Which solvable potential comes closest to a potential that changes its power?

In the continuum in three dimensions, H = −∇² + V(r) (ħ = 1, mass ½), with V(r) = 4r³/(1 + r). With n radial nodes, bound the levels (n = 0, ℓ = 0), (n = 1, ℓ = 0), (n = 0, ℓ = 2) and (n = 1, ℓ = 1) by pointwise comparison with solvable potentials. Errors, in brackets, are relative to the kinetic energy.

Bounds are rounded outwards (lower ones down, upper ones up). Errors and the gap come from the printed numbers.

Let U be V plus the centrifugal term. If U − W ≥ c everywhere, min–max puts each level above c plus W's level, and U − W ≤ c puts it below. Each c is proved in interval arithmetic, for rounded parameters. Only some of the forms tried are listed. On each side the last is the best, leaving aside any that barely improves on a simpler one. Errors are measured from the middle of the node count's interval.

For n = 0, ℓ = 0, U = 4r³/(1 + r), and a validated node count gives 4.380 < E < 4.381, with a kinetic energy near 2.42.
- The Coulomb form, W = s(s − 1)/r² − b/r, has the level −b²/(2n + 2s)². With s = 1 and b = 2.48: W = −2.48/r and U − W ≥ 4.235, tightest at r ≈ 0.81. Adding −(2.48/2)² ≈ −1.538 gives E ≥ 2.69 (70%).
- The oscillator form, W = s(s − 1)/r² + b²r², has the level b(4n + 2s + 1). With s = 1 and b = 1.57: W = 2.4649r² and U − W ≥ −0.467, tightest at r ≈ 0.97. Adding 1.57·3 ≈ 4.710 gives E ≥ 4.24 (5.8%).
- From below, the search found no gain from moving s away from 1 in the Coulomb and oscillator forms.
- Oscillator, with s = 1 and b = 2: W = 4r² and U − W ≤ 0, tightest at r = 0. Adding 2·3 ≈ 6.000 gives E ≤ 6.00 (67%).
- Pseudoharmonic, with s = 1.22 and b = 2: W = 0.2684/r² + 4r² and U − W ≤ −1.645, tightest at r ≈ 0.60. Adding 2·3.44 ≈ 6.880 gives E ≤ 5.24 (36%).
- The trigonometric Rosen–Morse form, W = s(s − 1)α²/sin²(αr) − bα cot(αr), has the level −b²/(2n + 2s)² + α²(n + s)² inside a wall at π/α. With α = 1.5, s = 1.37 and b = 2.09: W = 1.140525/sin²(1.5r) − 3.135 cot(1.5r) and U − W ≤ 1.252, tightest at r ≈ 0.47 and 1.3. Adding 2.055² − (2.09/2.74)² ≈ 3.641 gives E ≤ 4.90 (21%).
The gap is 27%. This is how far the two best curves lie from U:
r | 0.24 | 0.5 | 0.86 | 1.3 | 1.7
probability inside r | 2% | 15% | 50% | 86% | 98%
oscillator, below | 0.37 | 0.18 | 0.01 | 0.12 | 0.62
trigonometric Rosen–Morse, above | 2.07 | 0.01 | 0.22 | 0.002 | 2.31

For n = 1, ℓ = 0, U = 4r³/(1 + r), and a validated node count gives 11.096 < E < 11.097, with a kinetic energy near 6.02.
- Oscillator, with s = 1 and b = 1.69: W = 2.8561r² and U − W ≥ −1.028, tightest at r ≈ 1.5. Adding 1.69·7 ≈ 11.830 gives E ≥ 10.80 (4.9%).
- Oscillator, with s = 1 and b = 2: W = 4r² and U − W ≤ 0, tightest at r = 0. Adding 2·7 ≈ 14.000 gives E ≤ 14.00 (48%).
- Pseudoharmonic, with s = 1.22 and b = 2: W = 0.2684/r² + 4r² and U − W ≤ −1.645, tightest at r ≈ 0.60. Adding 2·7.44 ≈ 14.880 gives E ≤ 13.24 (36%).
- Trigonometric Rosen–Morse, with α = 1.2, s = 1.53 and b = 3.84: W = 1.167696/sin²(1.2r) − 4.608 cot(1.2r) and U − W ≤ 3.564, tightest at r ≈ 0.41 and 1.8. Adding 3.036² − (3.84/5.06)² ≈ 8.641 gives E ≤ 12.21 (18%).

For n = 0, ℓ = 2, U = 4r³/(1 + r) + 6/r², and a validated node count gives 10.924 < E < 10.925, with a kinetic energy near 5.95.
- Oscillator, with s = 3 and b = 1.69: W = 6/r² + 2.8561r² and U − W ≥ −1.028, tightest at r ≈ 1.5. Adding 1.69·7 ≈ 11.830 gives E ≥ 10.80 (2.1%).
- Oscillator, with s = 3 and b = 2: W = 6/r² + 4r² and U − W ≤ 0, tightest at r = 0. Adding 2·7 ≈ 14.000 gives E ≤ 14.00 (52%).
- Pseudoharmonic, with s = 3.55 and b = 2: W = 9.0525/r² + 4r² and U − W ≤ −4.73, tightest at r ≈ 1.2. Adding 2·8.1 ≈ 16.200 gives E ≤ 11.47 (9.2%).
- Trigonometric Rosen–Morse, with α = 0.9, s = 3.82 and b = 10.1: W = 8.725644/sin²(0.9r) − 9.09 cot(0.9r) and U − W ≤ 0.994, tightest at r ≈ 1.0 and 1.8. Adding 3.438² − (10.1/7.64)² ≈ 10.072 gives E ≤ 11.07 (2.4%).

For n = 1, ℓ = 1, U = 4r³/(1 + r) + 2/r², and a validated node count gives 14.510 < E < 14.511, with a kinetic energy near 7.83.
- Oscillator, with s = 2 and b = 1.72: W = 2/r² + 2.9584r² and U − W ≥ −1.274, tightest at r ≈ 1.6. Adding 1.72·9 ≈ 15.480 gives E ≥ 14.20 (4.0%).
- Oscillator, with s = 2 and b = 2: W = 2/r² + 4r² and U − W ≤ 0, tightest at r = 0. Adding 2·9 ≈ 18.000 gives E ≤ 18.00 (45%).
- Pseudoharmonic, with s = 2.4 and b = 2: W = 3.36/r² + 4r² and U − W ≤ −3.355, tightest at r ≈ 0.97. Adding 2·9.8 ≈ 19.600 gives E ≤ 16.25 (22%).
- Trigonometric Rosen–Morse, with α = 0.96, s = 2.72 and b = 8.03: W = 4.31161344/sin²(0.96r) − 7.7088 cot(0.96r) and U − W ≤ 3.478, tightest at r ≈ 0.65 and 2.0. Adding 3.5712² − (8.03/7.44)² ≈ 11.589 gives E ≤ 15.07 (7.1%).

By these comparisons, the step from (n = 0, ℓ = 2) up to (n = 1, ℓ = 0) is between −0.3 and 1.5, which leaves their order open.